The low levels of LiHe₂H₈¹⁴⁺ as a centred octagonal bipyramid

Nucleus 1 (charge 3) is at (0,0,0); nuclei 2–9 (charge 1) are at height z = 0, 1.2 from the z axis, at azimuths 0°, 45°, …, 315°; nucleus 10 (charge 2) is at (0,0,0.72); nucleus 11 (charge 2) is at (0,0,−0.72). They are held fixed. An electron in ℝ³, at distances r₁, …, r₁₁ from them, has H = −½Δ − 3/r₁ − 1/r₂ − … − 1/r₉ − 2/r₁₀ − 2/r₁₁ in atomic units. Which levels lie below −7.605, and in what order?

Bounds are rounded outwards (lower ones down, upper ones up). Gaps come from the printed bounds.

The point group D₈h makes the sites within {2–9} and {10,11} equivalent. Its 14 symmetry sectors are named here by a function that belongs to each, about the centroid, (s) being the invariant one and φ the azimuth; (x,y), (xy), (xz), (xyz), (cos 3φ) and (z cos 3φ) are 2-fold. The second level of (s) is called 2(s). One s orbital on each of the 11 sites spans 3×(s), (x,y), (z), (xy), (cos 3φ) and (cos 4φ), and the 33 p orbitals span 2×(s), 4×(x,y), 3×(z), 2×(xy), 2×(xz), (xyz), 2×(cos 3φ), (z cos 3φ), (cos 4φ), (sin 4φ), (z cos 4φ) and (sin 8φ).

The table gives the distances Rᵢⱼ and, from their unrounded values, the potential of the other charges Zⱼ and ⟨H⟩ (rounded up) in each nucleus's own 1s orbital.
site | to 1 | to 2–9 | to 10,11 | Σ Zⱼ/Rᵢⱼ | 1s energy
1 | – | 1.2 (×8) | 0.72 (×2) | 12.2 | −16.4
2 | 1.2 | 0.918 (×2), 1.70 (×2), 2.22 (×2), 2.4 | 1.40 (×2) | 10.0 | −8.79
10 | 0.72 | 1.40 (×8) | 1.44 | 11.3 | −12.6

By Birman–Schwinger, the levels below −(3.9)²/2 are as many as the eigenvalues above 3.9 of Σ ZᵢPᵢₙ/n, where Zᵢ is site i's charge and Pᵢₙ projects on its shell n of Sturmians (hydrogen orbitals with exponent 3.9) in the inner product of −½Δ + 7.605. Past shell N, replacing 1/n by 0 can only lower that count, and by 1/(N+1) only raise it. The larger count is finite once 15/(N+1) < 3.9, from N = 3 on. Interval arithmetic gives these numbers of levels in each sector, and of states in all:
N | (s) | (x,y) | (z) | (xy) | (xz) | others | states | time
2 | ≥1 | ≥0 | ≥0 | ≥0 | ≥0 | ≥0 | ≥1 | 30 ms
3 | 1–9 | 0–6 | 0–6 | 0–4 | 0–3 | 0–9 | 1–55 | 90 ms
4 | 1–4 | 1–2 | 1–3 | 0–1 | 0–1 | 0–1 | 4–17 | 0.1 s
6 | 3 | 1 | 1 | 1 | 1 | 0 | 10 | 0.2 s
So exactly 10 states, not counting spin, lie below −7.605.

Moving the exponent from 3.9 until a count changes encloses each level E.
level | N=4 (0.2 s) | N=8 (0.3 s) | N=15 (3.5 s) | functions | last gap/(−E)
1(s) | [−17.6, −14.2] | [−16.73, −16.50] | [−16.656, −16.616] | 600 | 0.2%
2(s) | [−12.0, −7.4] | [−10.41, −10.13] | [−10.324, −10.283] | 600 | 0.4%
3(s) | [−10.8, −6.1] | [−9.59, −9.33] | [−9.517, −9.486] | 600 | 0.3%
1(x,y) | [−11.7, −9.1] | [−11.254, −11.224] | [−11.2471, −11.2440] | 930 | 0.03%
1(z) | [−13.1, −9.6] | [−12.35, −12.21] | [−12.305, −12.283] | 524 | 0.2%
1(xy) | [−9.47, −6.20] | [−8.802, −8.725] | [−8.7881, −8.7824] | 916 | 0.06%
1(xz) | [−8.62, −5.46] | [−8.087, −8.045] | [−8.0814, −8.0801] | 796 | 0.02%
Of 18 pairs of levels in different sectors, these columns order 7, 18 and 18. N = 15 proves 1(s) < 1(z) < 1(x,y) < 2(s) < 3(s) < 1(xy) < 1(xz).

The first excitation, to 1(z), costs between 4.31 and 4.38.

With all lengths times 2, N = 15 gives 1(s) in [−10.70, −10.52], 1(z) in [−7.868, −7.813], 1(x,y) in [−6.7897, −6.7847], 2(s) in [−7.47, −7.35], 3(s) in [−6.295, −6.251], 1(xy) in [−5.6339, −5.6268] and 1(xz) in [−5.4712, −5.4686]. So on the way 1(x,y) crosses 2(s).